Lehmann's bounds on two ¹A₁g levels of H₆⁴⁺ (regular octahedron, R = 1.25 bohr)

Two electrons move in the continuum around fixed nuclei: H(1) and H(2) are the poles of a regular octahedron with every edge R, and H(3), H(4), H(5) and H(6) go round its equator, where R = 1.25. In atomic units Ĥ = h₁ + h₂ + 1/r₁₂, with h = −∇²/2 − 1/r_H(1) − 1/r_H(2) − 1/r_H(3) − 1/r_H(4) − 1/r_H(5) − 1/r_H(6). Energies omit the nuclear repulsion, 12·1/1.25 + 3·1/1.768 ≈ 11.297. The point group is Oh, with H(1) at (0, 0.88, 0) and the others placed by symmetry. In the sector ¹A₁g (totally symmetric), the levels are E₀ ≤ E₁ ≤ …, with each multiplet counted once. Enclose the lowest few together.

Energy bounds are rounded outwards (lower ones and ρ down, upper ones up), and certified gaps are rounded up. The height above E₀ and its percentage come from the printed bounds.

The states of h below −0.89 are counted by the eigenvalues above 1 of its Birman–Schwinger kernel. Expanding that in 1710 Sturmians, with a bound on the rest, shows that eigenvalue number 30 is at most 0.925, so there are only 29: 3×a₁g + 4×t₁u + 2×eg + 2×t₂g + t₂u + a₂u. Gaussian orbitals |i⟩ approximate those, and a₁g + eg + t₂g more, marked °, allow for correlation. Bounds on their residuals prove h ≥ Σ eᵢ|i⟩⟨i| − 0.89(1 − P), where P projects on all 35. These are the main ones used below, with their radius about the centre of charge and their e:

orbital | √⟨r²⟩ | e
1a₁g | 0.970 | −4.872
1t₁u | 1.33 | −3.296
2a₁g | 2.15 | −2.196
2t₁u | 2.8 | −1.598
3a₁g | 3.9 | −1.223
3t₁u | 3.1 | −1.136
4a₁g° | 2.7 | −0.588

Without repulsion a configuration has its bare energy, the sum of its e. A state with an electron outside P is only known to lie above −4.872 − 0.89 = −5.762, a ceiling on every bound from these orbitals. Bazley's projection restores part of the repulsion: by Cauchy–Schwarz, 1/r₁₂ is at least the operator that is (Q r₁₂ Q)⁻¹ on a set Q of configurations and 0 elsewhere, so that replacement lowers every level.

Alone in Q, a configuration is lifted by 1/⟨r₁₂⟩, which is less than its true ⟨1/r₁₂⟩, while the others stay at their bare energies. The lowest few are:

sector | configuration | bare | ⟨r₁₂⟩ | bare + 1/⟨r₁₂⟩ | ⟨1/r₁₂⟩
¹A₁g | (1a₁g)² | −4.872 − 4.872 = −9.744 | 1.261 | −8.95 | 1.01
¹A₁g | 1a₁g 2a₁g | −4.872 − 2.196 = −7.068 | 2.153 | −6.60 | 0.651
¹A₁g | (1t₁u)² | −3.296 − 3.296 = −6.592 | 1.669 | −5.99 | 0.884
¹A₁g | 1a₁g 3a₁g | −4.872 − 1.223 = −6.095 | 3.733 | −5.83 | 0.375
¹A₁g | 1a₁g 4a₁g° | −4.872 − 0.588 = −5.460 | 2.320 | −5.03 | 0.800
¹A₁g | 1t₁u 2t₁u | −3.296 − 1.598 = −4.894 | 2.829 | −4.54 | 0.531
¹A₁g | 1t₁u 3t₁u | −3.296 − 1.136 = −4.432 | 3.148 | −4.11 | 0.404

That projection supplies a ρ ≤ Eₙ. Take the lowest n Ritz functions ψ of K correlated Gaussians, with upper bounds λ and residuals r = (Ĥ − λ)ψ. If their matrix of (Ĥ − x)(Ĥ − ρ) has k negative eigenvalues, then at least k levels lie between x and ρ, so Eₙ₋ₖ > x. That is Lehmann's bound. Even with half its kinetic energy, h is certified to stay above −5.8. So with T the electrons' kinetic energy and any s > 0, Ĥ + c ≥ (T + s)/2 for c = 11.6 + s/2. Dividing the product by Ĥ + c gives a weighted bound, in which (ρ + c)μ takes the place of ‖r‖² when x is near λ, for a certified μ ≥ 2⟨r|(T + s)⁻¹|r⟩. For comparison, "one by one" estimates the gap from applying that to single functions from the top down, each taking as its ρ the better of the result for the level above and Bazley's bound on it.

¹A₁g has 4·5/2 (a₁g⊗a₁g) + 4·5/2 (t₁u⊗t₁u) + 3·4/2 (eg⊗eg) + 3·4/2 (t₂g⊗t₂g) + 1·2/2 (t₂u⊗t₂u) + 1·2/2 (a₂u⊗a₂u) = 34 configurations. With Q made from the lowest orbitals:

orbitals | size of Q | E₀ ≥ | E₁ ≥ | E₂ ≥
1 | 1 | −8.952 | −7.068 | −6.592
4 | 2 | −8.912 | −7.068 | −6.095
5 | 4 | −8.889 | −6.574 | −6.095
7 | 5 | −8.888 | −6.574 | −6.095
13 | 8 | −8.879 | −6.562 | −6.095
19 | 16 | −8.873 | −6.545 | −5.886
29 | 24 | −8.870 | −6.542 | −5.877
30 | 28 | −8.853 | −6.515 | −5.873
35 | 34 | −8.848 | −6.515 | −5.852

Take n = 2, ρ = −5.852, s = 2 and c = 12.6. In brackets is each Ritz value's gap to its weighted lower bound, with both rounded outwards:

K | λ₀ | λ₁ | seconds
2 | −8.729 (0.346) | −6.398 (1.589) | 1.0
4 | −8.780 (0.118) | −6.454 (0.507) | 2.4
8 | −8.798 (0.024) | −6.476 (0.093) | 6.6
16 | −8.8020 (0.0034) | −6.479 (0.020) | 17
32 | −8.80256 (0.00041) | −6.4802 (0.0019) | 61

At K = 32, the certified gaps compare with the estimates from the matrix's diagonal alone:

level | ‖r‖²/(ρ − λ) | unweighted gap | μ(ρ + c)/(ρ − λ) | weighted gap | one by one
E₀ | 0.160/2.95056 ≈ 0.054 | 0.055 | 0.000176·6.748/2.95056 ≈ 0.00040 | 0.00041 | 0.00046
E₁ | 0.0929/0.6282 ≈ 0.15 | 0.15 | 0.000165·6.748/0.6282 ≈ 0.0018 | 0.0019 | 0.0018

level | leading configurations (uncertified) | best enclosure | height above E₀
E₀ | (1a₁g)² 98% | [−8.80297, −8.80256] | —
E₁ | 1a₁g 2a₁g 93% | [−6.4821, −6.4802] | [2.32046, 2.32277] (±0.050%)